Two-electron density-matrix bounds for GeBr at 3.4 Å, (9e, 7o)

The bond is stretched from 2.33 to 3.4 Å. H is the Coulomb Hamiltonian of 9 electrons in the 7 natural orbitals of a ²B₂ CASSCF/def2-SVP solution, with 29 inner orbitals (15 a₁, 2 a₂, 6 b₁, 6 b₂) kept full. This finite model is defined by its integrals in double precision, and its lower bounds say nothing about the continuum.

Orbitals (C2v labels; main atomic weights):
1 (b₂), 2 (b₁): Br 4pπ
3 (a₁): Ge 4sσ
4 (a₁): σ; Br 4p 71%, Ge 4p 28%
5 (b₂): Ge 4pπ
6 (a₁): σ*; Ge 4p 70%, Br 4p 27%
7 (b₁): Ge 4pπ

The determinant Φ with occupations |2222100⟩ and unpaired spins up lies at −4647.1371 hartree. E is H's lowest doublet eigenvalue, in millihartree (mEh) from there, and −E will be called the correlation energy. How closely does each positivity condition bound E, and what does it forbid?

Energy bounds are rounded outwards (lower ones down, upper ones up). The gaps and percentages that follow come from the printed numbers, and are rounded down where marked ≥.

⟨H⟩ is linear in the one- and two-electron density matrices (the moments), so its minimum under conditions that every state obeys is a lower bound, here certified in interval arithmetic. The minimizing moments are called the optimum. With annihilators a, occupations n = a†a and their total N, ⟨B†B⟩ ≥ 0 for any linear combination B of monomials aa (D), a†a† (Q) or a†a (G). For aaa (T1) or a†aa (T2), the three-electron terms cancel in ⟨B†B + BB†⟩ ≥ 0. With S_z = S = 1/2, the sum rules are ⟨X(N↑ − 5)⟩ = ⟨X(N↓ − 4)⟩ = ⟨XS₊⟩ = 0 for X = 1 or a†a. They fix 10 ↑↑, 20 ↑↓ and 6 ↓↓ electron pairs, and 1, 6 and 3 hole pairs. The 503 distinct moments fill blocks of these sizes.
operators | A₁ | A₂ | B₁ | B₂
D, Q, ΔS_z = 0 | 17 | 8 | 12 | 12
D, Q, ΔS_z = ±1 | 5 | 4 | 6 | 6
G, ΔS_z = 0 | 34 | 16 | 24 | 24
G, ΔS_z = ±1 | 17 | 8 | 12 | 12
T1, ΔS_z = ±1/2 | 39 | 36 | 36 | 36
T1, ΔS_z = ±3/2 | 7 | 12 | 8 | 8
T2, ΔS_z = ±1/2 | 138 | 108 | 122 | 122
T2, ΔS_z = ±3/2 | 39 | 36 | 36 | 36

H couples Φ by V = 98 mEh to a function with occupations |2220120⟩ that lies Δ = 358 above it, so those two alone reach about Δ/2 − √(V² + Δ²/4) = −25. Full CI (124 ²B₂ functions) gives a state Ψ with the leading weights |2222100⟩ 0.892, |2220120⟩ 0.056, |2221110⟩ 0.016, |2202102⟩ 0.014, |2121111⟩ 0.0086, |2120121⟩ 0.0027 and occupations 1.997, 1.987, 1.962, 1.850, 1.003, 0.153, 0.048. Ψ proves E ≤ −46.3471 and is numerically exact, so a lower bound's gap to that is its own slack. Among cheaper upper bounds, CISD (38 functions) gives −42.6, CISDT (87 functions) gives −45.12 and CISDTQ (119 functions) gives −46.3316, with excitations counted by orbital occupations.

In the ladder, Pauli caps each spin orbital at one electron. An eigenvalue is the least value of a condition's mean square over B with coefficients of norm 1, and the last column has those below −10⁻⁵ of the next two conditions, at each optimum.
conditions | E ≥ | gap | gap over −E | seconds | eigenvalues
D | −4391 | 4344.6529 | 9374% | 0.1 | Q −3.5, G −16
D+Pauli | −3521 | 3474.6529 | 7497% | 0.09 | Q −1.0, G −6.4
DQ | −129.6 | 83.2529 | 180% | 0.2 | G −0.88, T1 −0.35
DG | −72.9 | 26.5529 | 57% | 0.2 | Q −0.13, T1 −0.091
DQG | −48.81 | 2.4629 | 5.3% | 0.4 | T1 −0.0089, T2 −0.013
DQG+T1 | −47.422 | 1.0749 | 2.3% | 0.4 | T2 −0.0047
DQG+T2 | −46.3683 | 0.0212 | 0.046% | 2.5 | T1 −0.00008
DQG+T1+T2 | −46.3659 | 0.0188 | 0.041% | 3.6 | –

D alone lets orbital 3 [Ge 4sσ] hold 4.22 electrons, and Pauli closes 20% of the D gap.

The D+Pauli optimum violates Q, for example on orbitals 3 [Ge 4sσ] and 7 [Ge 4pπ]. For B = a†₃↑a†₇↑, B†B = (1−n₃↑)(1−n₇↑) = 1 − n₃↑ − n₇↑ + n₃↑n₇↑ has the mean 0.002 in Ψ, but −0.963 in that optimum. In all, Q closes 98% of the D+Pauli gap. Imposing this inequality alone gives E ≥ −3446, or 2.2% of the gain from Q. All of Q on these 2 orbitals gives E ≥ −3248, or 8.0% of that gain.

The DQ optimum violates G, for example on orbitals 1 [Br 4pπ] and 7 [Ge 4pπ]. For B = a†₁↑a₇↓, B†B = (1−n₁↑)n₇↓ = n₇↓ − n₁↑n₇↓ has the rounded mean 0.000 in Ψ, but −0.319 in that optimum. In all, G closes 97% of the DQ gap. Imposing this inequality alone gives E ≥ −128.5, or 1.4% of the gain from G. All of G on these 2 orbitals gives E ≥ −128.4, or 1.5% of that gain.

The DG optimum violates Q, for example on orbital 1 [Br 4pπ]. For B = a†₁↑a†₁↓, B†B = (1−n₁↑)(1−n₁↓) = 1 − n₁↑ − n₁↓ + n₁↑n₁↓ has the rounded mean 0.000 in Ψ, but −0.038 in that optimum. In all, Q closes 91% of the DG gap. Imposing this inequality alone gives E ≥ −72.4, or 2.1% of the gain from Q.

The DQG optimum violates T1, for example on orbitals 2 [Br 4pπ], 3 [Ge 4sσ], 4 [σ], 6 [σ*] and 7 [Ge 4pπ]. Take B₁ = a₄↑a₃↓a₂↓ and B₂ = a₇↓a₆↑a₃↓ (braces are anticommutators).
rounded mean of | Ψ | DQG
{B₁†, B₁} = n₂↓n₃↓n₄↑ + (1−n₂↓)(1−n₃↓)(1−n₄↑) = 1 − n₂↓ − n₃↓ − n₄↑ + n₂↓n₃↓ + n₂↓n₄↑ + n₃↓n₄↑ | 0.9100 | 0.9111
{B₂†, B₂} = n₃↓n₆↑n₇↓ + (1−n₃↓)(1−n₆↑)(1−n₇↓) | 0.0036 | 0.0015
{B₁†, B₂} = −[n₃↓ + (1−n₃↓)]a†₂↓a†₄↑a₇↓a₆↑ = −a†₂↓a†₄↑a₇↓a₆↑ | −0.0446 | −0.0578
In the last column the cross term's size exceeds the Cauchy–Schwarz limit √(0.9111×0.0015) = 0.0370. For B = B₁ + 11B₂, ⟨B†B + BB†⟩ = 0.9111 + 121×0.0015 − 22×0.0578 = −0.1790, against 0.3644 in Ψ. In all, T1 closes 56% of the DQG gap. Imposing this 2×2 block alone gains next to nothing. All of T1 on these 5 orbitals gives E ≥ −47.665, or 82% of the gain from T1.

The DQG optimum violates T2, for example on orbitals 4 [σ], 5 [Ge 4pπ] and 6 [σ*]. Take B₁ = a†₅↑a₆↓a₅↓ and B₂ = a†₆↑a₆↓a₄↓.
rounded mean of | Ψ | DQG
{B₁†, B₁} = (1−n₅↑)n₅↓n₆↓ + n₅↑(1−n₅↓)(1−n₆↓) = n₅↑ − n₅↑n₅↓ − n₅↑n₆↓ + n₅↓n₆↓ | 0.9177 | 0.9140
{B₂†, B₂} = n₄↓(1−n₆↑)n₆↓ + (1−n₄↓)n₆↑(1−n₆↓) | 0.0109 | 0.0086
{B₁†, B₂} = −[n₆↓ + (1−n₆↓)]a†₅↓a†₆↑a₅↑a₄↓ = −a†₅↓a†₆↑a₅↑a₄↓ | 0.0981 | 0.1043
In the last column the cross term's size exceeds the Cauchy–Schwarz limit √(0.9140×0.0086) = 0.0887. For B = B₁ − 7B₂, ⟨B†B + BB†⟩ = 0.9140 + 49×0.0086 − 14×0.1043 = −0.1248, against 0.0784 in Ψ. In all, T2 closes 99.1% of the DQG gap. Imposing this 2×2 block alone gives E ≥ −48.79, or 0.8% of the gain from T2. All of T2 on these 3 orbitals gives E ≥ −48.74, or 2.9% of that gain.

The DQG+T1 optimum violates T2, for example on orbitals 3 [Ge 4sσ], 4 [σ], 5 [Ge 4pπ] and 6 [σ*]. Take B₁ = a†₅↑a₆↓a₃↓ and B₂ = a†₅↑a₆↓a₄↓.
rounded mean of | Ψ | DQG+T1
{B₁†, B₁} = n₃↓(1−n₅↑)n₆↓ + (1−n₃↓)n₅↑(1−n₆↓) = n₅↑ − n₃↓n₅↑ + n₃↓n₆↓ − n₅↑n₆↓ | 0.0151 | 0.0165
{B₂†, B₂} = n₄↓(1−n₅↑)n₆↓ + (1−n₄↓)n₅↑(1−n₆↓) | 0.0013 | −0.0003
{B₁†, B₂} = [(1−n₅↑)n₆↓ − n₅↑(1−n₆↓)]a†₃↓a₄↓ = −(n₅↑ − n₆↓)a†₃↓a₄↓ | −0.0042 | −0.0049
The last column's −0.0003 for B₂ is already impossible, and the cross term makes it worse. For B = B₁ + 3B₂, ⟨B†B + BB†⟩ = 0.0165 − 9×0.0003 − 6×0.0049 = −0.0156, against 0.0016 in Ψ. In all, T2 closes 98% of the DQG+T1 gap. Imposing this 2×2 block alone gives E ≥ −47.407, or 1.4% of the gain from T2. All of T2 on these 4 orbitals gives E ≥ −47.128, or 28% of that gain.

The optima's moments, here and above, are uncertified. In this selection, n with no arrow counts both spins, and S is an orbital's spin.
rounded mean of | Ψ | DQG+T1+T2 | DQG+T1 | DQG | DQ
n₁ | 1.997 | 1.997 | 1.994 | 1.995 | 1.485
n₂ | 1.987 | 1.987 | 1.981 | 1.975 | 1.538
n₃ | 1.962 | 1.962 | 1.959 | 1.954 | 1.881
n₄ | 1.850 | 1.850 | 1.849 | 1.847 | 1.754
n₅ | 1.003 | 1.003 | 1.000 | 1.003 | 1.128
n₆ | 0.153 | 0.153 | 0.158 | 0.160 | 0.560
n₇ | 0.048 | 0.048 | 0.058 | 0.065 | 0.653
a†₆↑a†₆↓a₄↓a₄↑ | −0.225 | −0.225 | −0.219 | −0.215 | −0.236
a†₇↑a†₇↓a₃↓a₃↑ | −0.120 | −0.120 | −0.119 | −0.123 | −0.106
a†₆↑a†₆↓a₃↓a₃↑ | −0.045 | −0.045 | −0.059 | −0.068 | −0.128
S₄·S₅ | −0.010 | −0.010 | −0.012 | −0.010 | −0.026
S₂·S₇ | −0.008 | −0.008 | −0.010 | −0.012 | −0.074

So −46.3659 ≤ E ≤ −46.3471. CISD provably holds at least 42.6/48.81 ≥ 87.2% of the correlation energy by DQG, and 42.6/46.3659 ≥ 91.8% by DQG+T1+T2.